Heat-bath dynamics of the Widom–Rowlinson chain

Each site of an infinite chain has a spin +, 0 or −. There may be no bond +− or −+. A configuration's weight has a factor 2 for each spin 0. At rate 1 each site is redrawn given all the others. Bound the generator's gap Δ in equilibrium.

All bounds are rounded outwards (lower ones down, upper ones up). The percentage width comes from the printed bounds, as does the percentage after “at least”, which is rounded down.

Minus the generator is H = Σhᵢ, with projectors hᵢ = 1 − (conditional average over site i). In each context, with a dot for that site, the odds of +:0:− are
1:2:0 in +·+ +·0 0·+
1:2:1 in 0·0
0:2:1 in 0·− −·0 −·−
Elsewhere its value is forced.
The moves connect all fillings of 2 or more sites, so only constants are invariant.

Path coupling gives Δ ≥ κ if a one-site difference between two copies always heals faster, by κ, than it spreads. The same update rule extends to forbidden configurations, so the copies may pass through those. The difference heals at rate 1, and spreads at the total variation by which it shifts a neighbour's law. When the site beyond is +, 0, −, that is:
difference | either side | worst total
+/0 | 0, 1/4, 1/3 | 2/3
+/− | 1/3, 1/3, 1/3 | 2/3
0/− | 1/3, 1/4, 0 | 2/3
So κ = 1 − 2/3 = 1/3.

On 2 free sites (in parentheses) between fixed ones, the nonzero blocks of H are
+(++,+0,0+,00)+ (and 1 more with this spectrum): [[4,−2,−2,0], [−1,3,0,−2], [−1,0,3,−2], [0,−1,−1,2]]/3, eigenvalues 0, 1 (×2), 2
+(++,+0,0+,00,0−)0 (and 3 more with this spectrum): [[16,−8,−8,0,0], [−4,12,0,−8,0], [−4,0,13,−6,−3], [0,−4,−3,10,−3], [0,0,−3,−6,9]]/12, characteristic polynomial x(x − 1)(x − 2)(12x² − 24x + 11), eigenvalues 0, (6 − √3)/6, 1, (6 + √3)/6, 2
+(+0,00,0−)− (and 1 more with this spectrum): [[2,−2,0], [−1,2,−1], [0,−2,2]]/3, eigenvalues 0, 2/3, 4/3
0(++,+0,0+,00,0−,−0,−−)0: [[16,−8,−8,0,0,0,0], [−4,13,0,−6,0,−3,0], [−4,0,13,−6,−3,0,0], [0,−3,−3,12,−3,−3,0], [0,0,−3,−6,13,0,−4], [0,−3,0,−6,0,13,−4], [0,0,0,0,−8,−8,16]]/12, eigenvalues 0, 2/3, 5/6, 7/6, 4/3, …

A short certificate, checked exactly, is M = {h₁,h₂} + ΣᵢΣ_P aᵢ(P) Pᵢ ≥ 0, where h = ΣP, with one projector P for each context:
context | a₁, a₂ | 1 − Σa
+·+, −·− | 1/2, 1/6 | 1/3
+·0, 0·+, 0·0, 0·−, −·0 | 1/3, 1/3 | 1/3
The anticommutators have total weight 1 at distance 1, as in H², and farther terms commute and have products ≥ 0. So the translates of M add up to at most H² − (1/3)H, and Δ ≥ 1/3.

The transfer matrix on +, 0, − is [[1,2,0], [1,2,1], [0,2,1]]. From (x − 1)(x² − 3x − 2) = 0 its top eigenvalue is (3 + √17)/2, with left vector (1, 2.562, 1) and right (1, 1.281, 1). Unrounded, these give P(++) = 0.0532, P(+0) = 0.136, P(0+) = 0.136, P(00) = 0.349, P(0−) = 0.136, P(−0) = 0.136, P(−−) = 0.0532, which add up to 1 before rounding.

Upper bounds. A test function Σₓe^(ikx)uₓ gives Δ ≤ f/S, its Dirichlet form over its variance, per site. Below, [w] is 1 where the string w occurs and 0 elsewhere. For u = spin at k = 0, f sums probability × rate × |change|² over one direction of each move that contributes: +(0→+)+ 0.0299 × 1/3 × 1; +(0→+)0 0.0765 × 1/3 × 1; 0(0→+)+ 0.0765 × 1/3 × 1; 0(0→+)0 0.196 × 1/4 × 1; 0(−→+)0 0.0980 × 1/4 × 4; 0(−→0)0 0.0980 × 1/2 × 1; 0(−→0)− 0.0382 × 2/3 × 1; −(−→0) 0.0532 × 2/3 × 1. S is the Fourier sum of the covariances at all distances, and both come from unrounded values. The best few distinct bounds from each length of string, with k the best multiple of π/2 or π/3 for each u:
u | mean | covariance at distance 0, 1, … | k | S | f | Δ ≤
spin | 0 | 0.379, 0.106, 0.0299 | 0 | 0.674 | 0.318 | 0.472
[+] | 0.189 | 0.154, 0.0173, 0.00893 | 0 | 0.211 | 0.134 | 0.636
[0] | 0.621 | 0.235, −0.0371, 0.00585 | π | 0.3234 | 0.2198 | 0.680
[+] − [0] | −0.432 | 0.624, −0.0569, 0.0206 | π | 0.7808 | 0.5741 | 0.736
[++] | 0.0532 | 0.0503, 0.0121, 0.00136 | 0 | 0.0791 | 0.0908 | 1.15
[+0] | 0.136 | 0.118, −0.0185, 0.00292 | 0 | 0.0856 | 0.0834 | 0.975
[+0−] | 0.0299 | 0.0290, −0.000891, −0.000891 | π | 0.0305 | 0.0410 | 1.35
[0+0] | 0.0980 | 0.0884, −0.00960, 0.00585 | π | 0.12144 | 0.13475 | 1.11
Optimizing u on 2, 3, 4, 5, 6 sites (4, 10, 24, 58, 140 parameters, 0.1 s) gives Δ ≤ 0.4711, 0.465285, 0.465240, 0.465239, 0.465239 at k = 0.

Lower bounds. Let εₘ be the least nonzero level of m consecutive terms with the worst fixed boundary. Terms more than 1 apart commute, so their products are ≥ 0, and ‖h‖ ≤ 1. Squaring the block and adding its translates, as Knabe did, then gives Δ ≥ (mεₘ − 1)/(m − 1). Gosset and Mozgunov's weights j(m + 1 − j) on the terms give (28/27)(ε₆ − 3/28) at m = 6. More flexibly, a semidefinite program makes Σᵢⱼhᵢhⱼ/(m − |i − j|) − γΣhᵢ/m + Y⊗1 − 1⊗Y ≥ 0 on the block, where Y acts on the excited states of m − 1 terms, within each class of strings that they connect. Over all translates Y cancels and only distant products are missing, so H² ≥ γH and Δ ≥ γ.
m | largest matrix | εₘ ≥ | that boundary | Knabe | Gosset–Mozgunov | unknowns in Y | γ | seconds
2 | 7 | 2/3 | +…− | 1/3 | 1/3 | 9 | 0.333 | 0.04
3 | 17 | 0.5802 | 0…0 | 0.3703 | 0.389 | 79 | 0.4580 | 0.06
4 | 41 | 0.5414 | 0…0 | 0.388 | 0.406 | 528 | 0.46484 | 0.2
5 | 99 | 0.5199 | 0…0 | 0.399 | 0.412 | 3244 | 0.465224 | 8
6 | 239 | 0.5065 | 0…0 | 0.4078 | 0.414 | – | not run | 0.08

What mattered at m = 4. Each version of that inequality is limited by a worst block state (uncertified), whose products at distance 0, 1, … add up to about the best γ, in units of its energy. With Y = 0 it has 15, 35, 35, 15% of its energy on successive terms, whereas Y forces equal shares.
version | % of its energy in the leading contexts | products by distance | γ
Y = 0 | 0·0: 66, +·0: 7, 0·+: 7, 0·−: 7, the rest: 12 (100% in all before rounding) | 1.000, −0.619, 0.015, ≈0 | 0.395
no products beyond distance 1 | 0·0: 63, +·0: 8, 0·+: 8, 0·−: 8, the rest: 13 | 1.000, −0.587 | 0.413
full | 0·0: 63, +·0: 8, 0·+: 8, 0·−: 8, the rest: 13 | 1.000, −0.550, 0.015, ≈0 | 0.46484

So 0.465224 ≤ Δ ≤ 0.465239, a width of 0.0032% of the upper bound. The level ε₆ exceeds Δ by at least 8.8%.